A correlation in the Ising antiferromagnet on a three-dimensional net with coordination 4 and 5

The infinite net has sites A, B and C in each cell (x,y,z). The bonds are A–B, A–B(0,−1,0), A–C(1,0,0), A–C(0,0,−1), A–C(1,−1,−1), B–C, B–C(0,1,0) and their translates, where a bare letter means cell 0. Each site has a spin + or −, and δᵢⱼ is 1 for equal spins and 0 otherwise. The Boltzmann weight has a factor (3/4)^δᵢⱼ for each bond. Up to a shift of the energy's zero, that is H = −ΣJσᵢσⱼ with βJ = −0.144. Bound ⟨δᵢⱼ⟩ on sites A and B(0,−1,0), averaged over the lattice's symmetries, in any periodic Gibbs state.

Bounds are rounded outwards (lower ones down, upper ones up), and the gaps between them come from the printed numbers.

Averaging over lattice symmetries and reversing all spins keeps a state Gibbs. In a Gibbs state any finite set of free sites has Boltzmann probabilities given its boundary (the Dobrushin–Lanford–Ruelle equations), but the boundary's distribution is unknown. So any quantity's average lies between its least and greatest conditional mean, and terms that average to zero by symmetry may be added to it first. The tables give these conditional means, with one boundary state for each distinct row of means, and in each ⟨X⟩ is the wanted average.

Let site 0 = B be free, with the boundary 1 = A, 2 = A(0,1,0), 3 = C, 4 = C(0,1,0). Take X = (δ₀₂ + δ₀₃)/2.
boundary | odds +:− | X
++++ | 81:256 | 81/337
+++− | 9:16 | 9/25
++−+ | 9:16 | 1/2
X is least at ++++, so ⟨X⟩ ≥ 81/337. X is greatest at ++−+, so ⟨X⟩ ≤ 1/2.

Let sites 0 = B(0,−1,0) and 1 = A be free, with the boundary 2 = A(0,−1,0), 3 = C(0,−1,0), 4 = C, 5 = B, 6 = C(1,0,0), 7 = C(0,0,−1), 8 = C(1,−1,−1). Take X = δ₀₁, Y = δ₀₃ and V = δ₄₅. By symmetry ⟨X⟩ = ⟨Y⟩ and ⟨X⟩ = ⟨V⟩.
boundary | odds ++:+−:−+:−− | X | Y | V | X + (2/15)(X − Y) + (1/19)(X − V) | X − (9/35)(X − Y) + (1/96)(X − V)
+++++++ | 2187:9216:6912:16384 | 0.535 | 0.329 | 1 | 0.538 | 0.477
++++++− | 243:576:768:1024 | 181/373 | 117/373 | 1 | 0.481 | 0.436
+++++−− | 81:108:256:192 | 3/7 | 27/91 | 1 | 0.416 | 0.389
++++−−− | 324:243:1024:432 | 108/289 | 81/289 | 1 | 0.353196 | 0.343
+++−+++ | 243:576:768:1024 | 181/373 | 117/373 | 0 | 0.534 | 0.446
+++−++− | 81:108:256:192 | 3/7 | 27/91 | 0 | 0.469 | 0.399
+++−+−− | 324:243:1024:432 | 108/289 | 81/289 | 0 | 0.406 | 0.354
+++−−−− | 5184:2187:16384:3888 | 0.3282 | 0.2666 | 0 | 0.354 | 0.316
++−++++ | 243:1024:432:1024 | 181/389 | 181/389 | 0 | 0.490 | 0.470
++−+++− | 27:64:48:64 | 13/29 | 13/29 | 0 | 0.472 | 0.453
++−++−− | 9:12:16:12 | 3/7 | 3/7 | 0 | 0.451 | 0.433
++−+−−− | 36:27:64:27 | 9/22 | 9/22 | 0 | 0.431 | 0.413
++−−+++ | 27:64:48:64 | 13/29 | 13/29 | 1 | 0.419 | 0.443
++−−++− | 9:12:16:12 | 3/7 | 3/7 | 1 | 0.398 | 0.423
++−−+−− | 36:27:64:27 | 9/22 | 9/22 | 1 | 0.378 | 0.403
++−−−−− | 576:243:1024:243 | 117/298 | 117/298 | 1 | 0.361 | 0.386
+−+++++ | 243:1024:432:1024 | 181/389 | 208/389 | 1 | 0.428 | 0.478
+−++++− | 27:64:48:64 | 13/29 | 16/29 | 1 | 0.405 | 0.469
+−+++−− | 9:12:16:12 | 3/7 | 4/7 | 1 | 0.379 | 0.459
+−++−−− | 36:27:64:27 | 9/22 | 13/22 | 1 | 0.354 | 0.450
+−+−+++ | 27:64:48:64 | 13/29 | 16/29 | 0 | 0.458 | 0.47955
+−+−++− | 9:12:16:12 | 3/7 | 4/7 | 0 | 0.432 | 0.470
+−+−+−− | 36:27:64:27 | 9/22 | 13/22 | 0 | 0.406 | 0.460
+−+−−−− | 576:243:1024:243 | 117/298 | 181/298 | 0 | 0.385 | 0.452
+−−++++ | 243:1024:243:576 | 117/298 | 117/298 | 0 | 0.413 | 0.397
+−−−−−− | 1024:432:1024:243 | 181/389 | 181/389 | 1 | 0.437 | 0.460
X + (2/15)(X − Y) + (1/19)(X − V) is least at ++++−−−, so ⟨X⟩ ≥ 0.3531. X − (9/35)(X − Y) + (1/96)(X − V) is greatest at +−+−+++, so ⟨X⟩ ≤ 0.4796.

Using every such identity gives a linear program for the boundary states' probabilities. Each row below adds one set of free sites, which replaces any that it contains. Gaps are relative to |⟨δᵢⱼ⟩ − 1/2|, the distance from random states, which is 0.0745 at the last row's midpoint.
region added | unknowns | ⟨δᵢⱼ⟩ ≥ | ⟨δᵢⱼ⟩ ≤ | gap | time
each single site | 18 | 0.240 | 0.500 | 349% | 0.02 s
B(0,−1,0), A | 48 | 0.357 | 0.477 | 161% | 0.02 s
A, B | 96 | 0.382 | 0.462 | 107% | 0.04 s
C(1,−1,−1), A | 144 | 0.382 | 0.462 | 107% | 0.06 s
B(0,−1,0), A, B | 144 | 0.387 | 0.460 | 98% | 0.04 s
B(0,−1,0), A, C | 304 | 0.390 | 0.456 | 89% | 0.1 s
B(0,−1,0), A, B, C | 224 | 0.390 | 0.456 | 89% | 0.06 s
B(0,−2,0), B(0,−1,0), C(0,−1,0), A, B | 896 | 0.405 | 0.446 | 55% | 0.8 s

In row 7, the range is [0.355, 0.499] from one region and its own symmetries alone, the same with identities between single sites and [0.390, 0.456] with those between pairs. With the weight (3/4)^(δᵢⱼ) changed to w^(δᵢⱼ), row 7 gives [0.110, 0.450] at w = 2/5, [0.273, 0.447] at w = 3/5, [0.439, 0.467] at w = 5/6 and [0.472, 0.480] at w = 10/11.